Two electrons in a prolate quantum dot

Two electrons in a trap with frequencies 1.5, 1.5 and 1 have the relative Hamiltonian H = p² + ¼[2.25(x² + y²) + z²] + λ/r on ℝ³, in oscillator units, with λ = 4. E₁ ≤ E₂ ≤ … are its triplet levels that are even in z, with angular momentum 3 about that axis.

Bounds, including ρ, are rounded outwards (lower ones down, upper ones up). Gaps come from the printed numbers.

At λ = 0, the levels (i + ½) + 1.5(j + 1), with i even and j = 3, 5, …, begin with 6.5 at (0, 3), 8.5 at (2, 3), 9.5 at (0, 5), 10.5 at (4, 3) and 11.5 at (2, 5). The tangent 4/r ≥ 6/2.68 − 2r²/2.68³ takes 0.4156 off each squared trap frequency, leaving modes 0.7645 and 1.3544. So E₁ ≥ 8.038 from 2.2388 + 0.5 × 0.7645 + 4 × 1.3544 and E₂ ≥ 9.567 from 2.2388 + 2.5 × 0.7645 + 4 × 1.3544.

Trial functions are rᵏ Y(l, m = 3) exp(−0.3r²), with θ the angle from the z axis and |l| ≤ k ≤ D. H sends rᵏ to [l(l + 1) − k(k + 1)]rᵏ⁻² + λrᵏ⁻¹ + (1.2k + 1.8)rᵏ + (0.2025 − 0.3125 cos²θ)rᵏ⁺², and between l = 3, 5 and 7, cos²θ has diagonal 1/9, 41/117, 93/221 and couplings √(16/891) and √(72/1859).

Levels rise with λ, and if Eₙ₊₁ ≥ ρ, a state with mean η < ρ and variance σ² proves Eₙ ≥ η − σ²/(ρ − η). So start from E₅ ≥ 11.5, and raise λ while the Ritz value of E₄ (D = 28) stays under that.
λ | Ritz values just below η | η − σ²/(ρ − η) | from here on
3.2 | 7.85, 9.57, 10.76 | 11.4450 − (3.0×10⁻¹⁴)/(11.5 − 11.4450) | E₄ ≥ 11.444

At λ = 4, take ρ = 11.444. On the lowest three Ritz vectors, each negative eigenvalue μ of H − ρ against (H − ρ)² gives one of Lehmann's lower bounds ρ + 1/μ, from E₃ down. E₁'s gap is relative to its Coulomb shift 1.68.
D | functions | E₃ | E₂ | E₁ | σ² for E₁ | gap | time
6 | 6 | [10.94, 11.09] | [9.70, 10.05] | [8.1736, 8.1793] | 0.015 | 0.34% | 9 ms
8 | 12 | [11.061, 11.072] | [9.799, 9.850] | [8.17535, 8.17564] | 0.00088 | 0.017% | 10 ms
12 | 30 | [11.071164, 11.071182] | [9.83023, 9.83047] | [8.17548717, 8.17548754] | 1.2×10⁻⁶ | 2.2×10⁻⁵% | 20 ms
16 | 56 | [11.071181081, 11.071181094] | [9.83042406, 9.83042437] | [8.175487427, 8.175487428] | 7.5×10⁻¹⁰ | 6.0×10⁻⁸% | 30 ms
For E₁ alone, ρ = 9.567 would have served too. E₁'s trial state has weights 0.9667, 0.0323, 0.0010 in l = 3, 5, 7, and under 0.0001 in each other l.